Quantum bond vibrations in a C₁₈H₁₄ skeleton with three six-membered rings

In a Su–Schrieffer–Heeger model without Coulomb terms, 18 π electrons in all, each of spin ½, move on 18 carbon atoms, bonded along 1–2–3–4–5–6–7–8–9–10–11–12–3, 4–9, 8–13–14–15–16–17–18–13. The one-electron matrix h has −t on each of the 20 bonds, and each t is the coordinate of its own untruncated oscillator, with the potential (t − 1)²/κ and the quantum ω. In units of an unstrained bond's hopping, κ = 0.8 and ω = 0.2. Enclose the ground energy E, counted from the free oscillators' zero-point energy.

Bounds are rounded outwards (lower ones down, upper ones up), and both terms of a bond's energy are rounded so as to lower it. The tables' gaps come from the printed numbers.

At t = 1, det(x + h) = (x − 1)²(x + 1)²(x² − 3)(x¹² − 15x¹⁰ + 81x⁸ − 195x⁶ + 214x⁴ − 95x² + 12). The occupied Hückel levels are −2.445, −2.105, −1.732, −1.479, −1.242, −1.000, −1.000, −0.811, −0.452, which before rounding give −24.531. A Lewis structure that doubles 1–2, 3–12, 4–9, 5–6, 7–8, 10–11, 13–18, 14–15, 16–17, at t = 1.8, gives E ≤ −9·2.8 = −25.2.

At any geometry the electrons' energy is at least −tr|X|, with X = h − μ, and tr|X| ≤ tr(A + XA⁻¹X)/2 for every matrix A > 0. That is quadratic in the t's, so H lies above a set of softened harmonic oscillators. For μ = 0 and a diagonal A, each atom adds −A/2. A bond gains −ct², with c the mean of 1/A on its two atoms, and its ground energy is −c/(1 − κc) + (ω/2)(√(1 − κc) − 1).
A = 2.3, as in McClelland's bound, gives E ≥ −18·1.15 − 20(0.6667 + 0.0193) = −34.42. Better, take A = 1.7 on the one atom with one bond, 2.2 on the twelve atoms with two bonds and 2.6 on the five atoms with three bonds:
one bond of type 1–2: c = 195/374, 1 − κc = 109/187, energy −0.8945 − 0.0237
eight bonds of type 2–2: c = 5/11, 1 − κc = 7/11, energy −0.7143 − 0.0203
seven bonds of type 2–3: c = 60/143, 1 − κc = 95/143, energy −0.6316 − 0.0185
four bonds of type 3–3: c = 5/13, 1 − κc = 9/13, energy −0.5556 − 0.0168
So E ≥ −(1·1.7 + 12·2.2 + 5·2.6)/2 − 1·0.9182 − 8·0.7346 − 7·0.6501 − 4·0.5724 = −34.1853.

From above, relaxing the bonds to t = 1 + κp, with p the bond order, moves the levels to −3.55, −3.13, −2.61, −2.23, −1.88, −1.54, −1.46, −1.32, −0.81, at an elastic cost of 6.284. From the unrounded levels, that determinant gives E ≤ −30.778, and mixing in states with one phonon and one electron–hole pair gives E ≤ −30.902 (30 ms). The unrounded levels' HOMO–LUMO gap goes from 0.904 to 1.617. The tables give upper minus lower bound relative to the upper bound's gain over Hückel, here 6.371. The choice A = |X|, with μ at the Fermi level, makes the inequality exact at one geometry. At the relaxed one its diagonal is 1.64, 2.08, 2.24, 2.29, 1.96, 2.04, 1.97, 2.23, 2.29, 1.95, 2.04, 1.96, 2.30, 1.99, 2.05, 2.02, 2.05, 1.99. The first two rows are worked above, and each later bound is a separate certificate with a full matrix A.
A | E ≥ | gap
a number | −34.42 | 55%
by number of bonds | −34.1853 | 52%
|X| with every t ≈ 1.49 | −31.618 | 11%
|X| at the relaxed geometry | −31.321 | 6.6%
optimized (40 ms) | −31.312 | 6.4%

At the relaxed geometry the comparison potential touches the true one and is convex, so for classical nuclei that geometry is the global minimum (to 10⁻⁶ in energy). The optimized A leaves frequencies of 0.64 to 0.83 times ω. Against the determinant it loses 0.534, 1.6% of that in the potential's minimum and 98.4% in zero-point energy, while the phonon admixture gains 0.124. Uncertified:
bonds | Hückel p | relaxed t | mean t in the lower bound
1–2 | 0.90 | 1.75 | 1.73
2–3 | 0.43 | 1.28 | 1.28
3–4 | 0.50 | 1.40 | 1.40
3–12 | 0.65 | 1.56 | 1.54
4–5 | 0.57 | 1.44 | 1.43
4–9 | 0.53 | 1.44 | 1.43
5–6, 10–11 | 0.71 | 1.59 | 1.57
6–7, 11–12 | 0.62 | 1.47 | 1.47
7–8 | 0.67 | 1.56 | 1.54
8–9 | 0.51 | 1.40 | 1.40
8–13 | 0.39 | 1.26 | 1.27
9–10 | 0.56 | 1.44 | 1.43
13–14, 13–18 | 0.61 | 1.50 | 1.49
14–15, 17–18 | 0.68 | 1.54 | 1.54
15–16, 16–17 | 0.66 | 1.53 | 1.52

one change | range of relaxed t | E ≥, relaxed A | E ≥, optimized A | E ≤ | gap
ω = 0.03 | as above | −30.860 | −30.860 | −30.798 | 0.99%
ω = 0.3 | as above | −31.592 | −31.572 | −30.957 | 9.6%
ω = 0.5 | as above | −32.134 | −32.080 | −31.055 | 16%
ω = 1 | as above | −33.488 | −33.294 | −31.252 | 30%
κ = 0.1 | 1.04 to 1.09 | −25.395 | −25.395 | −25.330 | 8.1%
κ = 0.2 | 1.07 to 1.18 | −26.253 | −26.252 | −26.127 | 7.8%
κ = 0.3 | 1.11 to 1.27 | −27.106 | −27.104 | −26.924 | 7.5%
κ = 1.2 | 1.37 to 2.14 | −34.657 | −34.643 | −34.088 | 5.8%
κ = 1.5 | 1.43 to 2.43 | −37.148 | −37.131 | −36.482 | 5.4%